Bounds on the magnetization curve of the spin-1/2 Heisenberg antiferromagnet on the tetragonal lattice, J = (1, 1/2)

Spins 1/2 sit on the infinite tetragonal lattice (square layers in a simple stack). Its 3D cell has one site (A), and A(1,0,0) is A shifted by (1,0,0) cells. Each cell's three bonds form two symmetry classes:
class 1, J₁ = 1: A–A(1,0,0), A–A(0,1,0) (in a layer, making sheets)
class 2, J₂ = 1/2: A–A(0,0,1) (between layers, making chains)
H = Σ J Sᵢ·Sⱼ − h Σ Sᶻᵢ counts each bond once, with ħ = 1. Bound the ground-state energy per site e at every h ≥ 0, and the field h* at which all spins become polarized.

Decimal bounds and ranges are rounded outwards (lower ends down, upper ends up). Gaps come from the rounded bounds.

Let c₁, c₂ be the mean of ⟨S·S⟩ over each class, and m that of ⟨Sᶻ⟩. Then e = 2c₁ + (1/2)c₂ − hm. A piece with total spin T has Tᶻ ≤ T, so any rising line under its levels, plotted against T, is an operator inequality in Tᶻ. Averaged over the piece's symmetry copies, it holds for these means in any state. S₁, S₂, … are a piece's spins as listed, and a sum of spins shares its letter with its quantum number.

The bond A–A(1,0,0) has levels −3/4, 1/4 at T = 0, 1, so c₁ ≥ max[−3/4, 2m − 3/4].
The bond A–A(0,0,1) likewise gives c₂ ≥ max[−3/4, 2m − 3/4].
(a) On the six-arm star {A, A(1,0,0), A(−1,0,0), A(0,1,0), A(0,−1,0), A(0,0,1), A(0,0,−1)}, K = S₂+…+S₇ and T = S₁+K give S₁·K = (1/2)T(T+1) − (1/2)K(K+1) − 3/8. Its lowest level for each T is −1, −3/2, −2, 3/2 at T = 1/2, 3/2, 5/2, 7/2, and Tᶻ averages to 7m. So
  4c₁ + 2c₂ ≥ max[−2, (49/2)m − 43/4].
(b) On the square {A, A(1,1,0), A(1,0,0), A(0,1,0)} (opposite corners first), K = S₁+S₂, L = S₃+S₄ and T = K+L give K·L = (1/2)T(T+1) − (1/2)L(L+1) − (1/2)K(K+1). Its lowest level for each T is −2, −1, 1 at T = 0, 1, 2, and Tᶻ averages to 4m. So
  4c₁ ≥ max[−2, 4m − 2, 8m − 3].

Minimizing e under these, with c₁ ≤ 1/4, c₂ ≤ 1/4 and |m| ≤ 1/2, gives a broken line:
h | optimal c₁, c₂ | optimal m | e ≥
0 to 1 | −1/2, 0 | 0 | −1
1 to 3 | −5/16, −3/8 | 3/16 | −13/16 − (3/16)h
3 to 5 | −1/4, −1/4 | 1/4 | −5/8 − (1/4)h
above 5 | 1/4, 1/4 | 1/2 | 5/8 − (1/2)h
As e is concave in h, and its slope is at least −1/2, only the corners need proof, each by a positive combination of the inequalities:
  h = 0: e = (1/2)(2c₁ + c₂) + c₁ ≥ −1/2 − 1/2 = −1
  h = 1: e = (1/2)(2c₁ + c₂) + (c₁ − m) ≥ −1/2 − 1/2 = −1
  h = 3: e = (1/2)(c₂ − 2m) + 2(c₁ − m) ≥ −3/8 − 1 = −11/8
  h = 5: e = 2(c₁ − 2m) + (1/2)(c₂ − 2m) ≥ −3/2 − 3/8 = −15/8

Trial states give upper bounds. In the cone state the spins have an azimuth advancing by 180°, 180° and 180° per cell along the axes, and one polar angle θ. So e ≤ −(5/8) sin²θ + (5/8) cos²θ − (1/2)h cos θ, which is least at cos θ = (1/5)h, up to 1.
State 1 has all spins up: c₁ = 1/4, c₂ = 1/4 and m = 1/2, so e ≤ 5/8 − (1/2)h.

The pieces are added one at a time below. Gaps are relative to 0.625, the size of the trial energy at h = 0. The last column is what the inequalities allow once e is at most the trial energy, before that is rounded.
h | e ≥ from bonds | with (a) | with (b) | e ≤ | gap | m over its saturated value
0 | −1.875 | −1.125 | −1.000 | −0.625 (cone) | 60% | ≤ 0.50
1 | −1.875 | −1.188 | −1.000 | −0.675 (cone) | 52% | ≤ 0.60
2 | −1.875 | −1.250 | −1.188 | −0.825 (cone) | 58% | ≤ 0.70
3 | −1.875 | −1.459 | −1.375 | −1.075 (cone) | 48% | 0.07 to 0.80
4 | −1.875 | −1.667 | −1.625 | −1.425 (cone) | 32% | 0.28 to 0.90

Above h = 5 the lower bound equals the polarized state's energy, so h* ≤ 5. The cone is lower than that state up to h = 5. So h* = 5 exactly.